Order of two Bloch levels at H in a body-centred cubic lattice with space group I432

A particle in the infinite continuum has H = −∇² + V, with

V = −0.5 C₁ − 0.3 C₂ − 0.4 C₃
C₁ = cos(x + y) + cos(x − y) + cyclic
C₂ = cos 2x + cos 2y + cos 2z
C₃ = sin 3x sin 2y sin z − sin 3x sin y sin 2z + cyclic

Lengths are in units of a/2π and energies of (2πħ/a)²/2m, for a cube of side a. Reciprocal vectors G = (h, j, l) have integer entries with h + j + l even, and |G|² = h² + j² + l².

At Bloch vector k = (1, 0, 0), sector A is even under (x, y, z) → (−y, x, z), and odd under (y, x, −z). Sector B is even under (−x, y, −z), and odd under (−x, −z, −y). Bound their lowest levels, E_A and E_B, and Δ = E_B − E_A. “+ cyclic” adds the two images, under x → y → z → x, of all the terms before it in its sum.

Bounds are rounded outwards (lower ones down, upper ones up), and each term in a sum's upper bound is rounded up. Percentages and bounds on Δ come from the printed numbers.

Term by term V ≥ −(0.5×6 + 0.3×3 + 0.4×6) = −6.3, and subdividing the cell proves V ≥ v = −3.91.

Sector A has symmetrized waves of kinetic energy 1, 3, 5, …, of which eleven are needed.

function | kinetic energy t | mean square
f₁ = sin z | 1 | 1/2
f₂ = cos x cos y sin z | 3 | 1/8
f₃ = cos 2x sin z + cos 2y sin z | 5 | 1/2
f₄ = cos x sin 2z + cos y sin 2z | 5 | 1/2
f₅ = sin 2x sin y cos 2z − sin x sin 2y cos 2z | 9 | 1/4
f₆ = sin 3z | 9 | 1/2
f₇ = sin 3x sin y cos z − sin x sin 3y cos z | 11 | 1/4
f₈ = sin 3x sin 2y − sin 2x sin 3y | 13 | 1/2
f₉ = sin 3x sin 2y cos 2z − sin 2x sin 3y cos 2z | 17 | 1/4
f₁₀ = sin 3x sin y cos 3z − sin x sin 3y cos 3z | 19 | 1/4
f₁₁ = sin 2x sin y cos 4z − sin x sin 2y cos 4z | 21 | 1/4

C₁f₁ = 2 f₂ + f₄
C₂f₁ = −(1/2) f₁ + f₃ + (1/2) f₆
C₃f₁ = (1/2) f₅ − (1/2) f₇ + (1/2) f₈ − (1/2) f₉ + (1/2) f₁₀ − (1/2) f₁₁
Vf₁ = 0.15 f₁ − f₂ − 0.3 f₃ − 0.5 f₄ − 0.2 f₅ − 0.15 f₆ + 0.2 f₇ − 0.2 f₈ + 0.2 f₉ − 0.2 f₁₀ + 0.2 f₁₁

So f₁ has energy θ = 1 + 0.15 = 1.15, and squared couplings (after normalization) w₂ = 1²/4 = 0.25, w₃ = 0.3² = 0.09, w₄ = 0.5² = 0.25, w₅ = 0.2²/2 = 0.02, w₆ = 0.15² = 0.0225, w₇ = 0.2²/2 = 0.02, w₈ = 0.2² = 0.04, w₉ = 0.2²/2 = 0.02, w₁₀ = 0.2²/2 = 0.02 and w₁₁ = 0.2²/2 = 0.02. Orthogonal to f₁, H ≥ t + v ≥ 3 − 3.91 = −0.91. By the Schur complement, any E below −0.91 with Σ w/(t + v − E) ≤ θ − E is a lower bound. At E = −1.04 the sum is 0.25/0.13 + 0.34/2.13 + 0.0425/6.13 + 0.02/8.13 + 0.04/10.13 + 0.02/14.13 + 0.02/16.13 + 0.02/18.13 ≤ 1.924 + 0.160 + 0.007 + 0.003 + 0.004 + 0.002 + 0.002 + 0.002 = 2.104, and θ − E = 2.19, so E_A ≥ −1.04. Temple's inequality gives nothing from f₁, since −0.91, the bound on the sector's second level, doesn't exceed θ. V averages −0.15 in f₂, so f₁ + u f₂ has energy (1.15 − 0.5 u + 0.7125 u²)/(1 + 0.25 u²), and u = 0.54 gives E_A ≤ 1.02.

Sector B starts at t = 1, 3, 5, …, of which 15 are needed.

function | t | mean square
g₁ = cos y − cos z | 1 | 1
g₂ = cos 2x cos y − cos 2x cos z | 5 | 1/2
g₃ = cos x cos 2y − cos x cos 2z | 5 | 1/2
g₄ = cos 2y cos z − cos y cos 2z | 5 | 1/2
g₅ = sin 2x sin 2y sin z + sin 2x sin y sin 2z | 9 | 1/4
g₆ = sin x sin 2y sin 2z | 9 | 1/8
g₇ = cos 3y − cos 3z | 9 | 1
g₈ = sin 3x sin y sin z | 11 | 1/8
g₉ = sin x sin 3y sin z + sin x sin y sin 3z | 11 | 1/4
g₁₀ = sin 3x sin 2y sin 2z | 17 | 1/8
g₁₁ = sin 2x sin 3y sin 2z + sin 2x sin 2y sin 3z | 17 | 1/4
g₁₂ = sin 3x sin 3y sin z + sin 3x sin y sin 3z | 19 | 1/4
g₁₃ = sin x sin 3y sin 3z | 19 | 1/8
g₁₄ = sin 2x sin 4y sin z + sin 2x sin y sin 4z | 21 | 1/4
g₁₅ = sin x sin 4y sin 2z + sin x sin 2y sin 4z | 21 | 1/4

C₁g₁ = −g₁ + g₃ + g₄
C₂g₁ = (1/2) g₁ + g₂ − g₄ + (1/2) g₇
C₃g₁ = −(1/2) g₅ + g₆ + g₈ − (1/2) g₉ − g₁₀ + (1/2) g₁₁ + (1/2) g₁₂ − g₁₃ − (1/2) g₁₄ + (1/2) g₁₅
Vg₁ = 0.35 g₁ − 0.3 g₂ − 0.5 g₃ − 0.2 g₄ + 0.2 g₅ − 0.4 g₆ − 0.15 g₇ − 0.4 g₈ + 0.2 g₉ + 0.4 g₁₀ − 0.2 g₁₁ − 0.2 g₁₂ + 0.4 g₁₃ + 0.2 g₁₄ − 0.2 g₁₅

Here θ = 1 + 0.35 = 1.35, and w₂ = 0.3²/2 = 0.045, w₃ = 0.5²/2 = 0.125, w₄ = 0.2²/2 = 0.02, w₅ = 0.2²/4 = 0.01, w₆ = 0.4²/8 = 0.02, w₇ = 0.15² = 0.0225, w₈ = 0.4²/8 = 0.02, w₉ = 0.2²/4 = 0.01, w₁₀ = 0.4²/8 = 0.02, w₁₁ = 0.2²/4 = 0.01, w₁₂ = 0.2²/4 = 0.01, w₁₃ = 0.4²/8 = 0.02, w₁₄ = 0.2²/4 = 0.01 and w₁₅ = 0.2²/4 = 0.01. E must stay below 3 − 3.91 = −0.91. At E = −0.92 the sum is 0.19/2.01 + 0.0525/6.01 + 0.03/8.01 + 0.03/14.01 + 0.03/16.01 + 0.02/18.01 ≤ 0.095 + 0.009 + 0.004 + 0.003 + 0.002 + 0.002 = 0.115, and θ − E = 2.27, so E_B ≥ −0.92. Temple fails, as −0.91 ≤ θ. V averages −0.15 in g₃, so g₁ + u g₃ has energy (1.35 − 0.5 u + 2.425 u²)/(1 + 0.5 u²), and u = 0.14 gives E_B ≤ 1.32.

So far −1.94 ≤ Δ ≤ 2.36, which leaves the order open. Now let P project on a sector's n functions of least kinetic energy, listed above or not. Ritz's upper bound ignores the rest. Schur's lower bound keeps the couplings to them, but lowers V to −3.91 among them. Aronszajn's lowers W = V + 3.91 ≥ 0 to WP(PWP)⁻¹PW, and also bounds the second level, which Temple's inequality needs.

sector | n | Ritz (upper) | Schur | Aronszajn | Temple | (upper − best lower)/splitting | time
A | 1 | 1.15 | −1.04 | −0.97 | no bound | 468% | 4 ms
A | 5 | 0.851 | 0.804 | 0.807 | 0.721 | 9.7% | 4 ms
A | 12 | 0.8269 | 0.8203 | 0.8204 | 0.7915 | 1.4% | 5 ms
A | 30 | 0.822222 | 0.822170 | 0.822170 | 0.821600 | 0.011% | 6 ms
A | 74 | 0.82217852 | 0.82217806 | 0.82217806 | 0.82216816 | 0.00010% | 18 ms
B | 1 | 1.35 | −0.92 | −0.92 | no bound | 501% | 4 ms
B | 5 | 1.292 | 1.261 | 1.262 | 1.206 | 6.6% | 4 ms
B | 12 | 1.2790 | 1.2734 | 1.2734 | 1.2449 | 1.2% | 5 ms
B | 30 | 1.274862 | 1.274844 | 1.274844 | 1.274645 | 0.0040% | 6 ms
B | 74 | 1.27484752 | 1.27484663 | 1.27484663 | 1.27482927 | 0.00020% | 16 ms

Hence 0.45266811 ≤ Δ ≤ 0.45266946, and A is lower. Among all the levels at this k (uncertified), E_A is shared by bands 2 to 4 and E_B is shared by bands 5 and 6.

First-order perturbation theory gives Δ = 0.2. Second order gives 1.15 − 0.25/2 − 0.34/4 − 0.0425/8 − 0.02/10 − 0.04/12 − 0.02/16 − 0.02/18 − 0.02/20 ≈ 0.9260 for A, which is provably too high, by about 23% of |Δ|. For B it gives 1.35 − 0.19/4 − 0.0525/8 − 0.03/10 − 0.03/16 − 0.03/18 − 0.02/20 ≈ 1.2884, which is provably too high, by about 3.0% of |Δ|.

Against E_A ≈ 0.82218, at n = 12 the Ritz value, 0.82682, is 0.00464 too high and the Schur bound, 0.82032, is 0.00186 too low. The omitted part of the state has mean kinetic energy 15 and mean potential −0.03 (uncertified), where the bound assumes −3.91. Giving every omitted function the least of their kinetic energies, 13, makes the Schur bound 0.81859, which multiplies its error by 1.9. Using the floor −6.3 instead makes the Schur bound 0.81815, which multiplies its error by 2.2.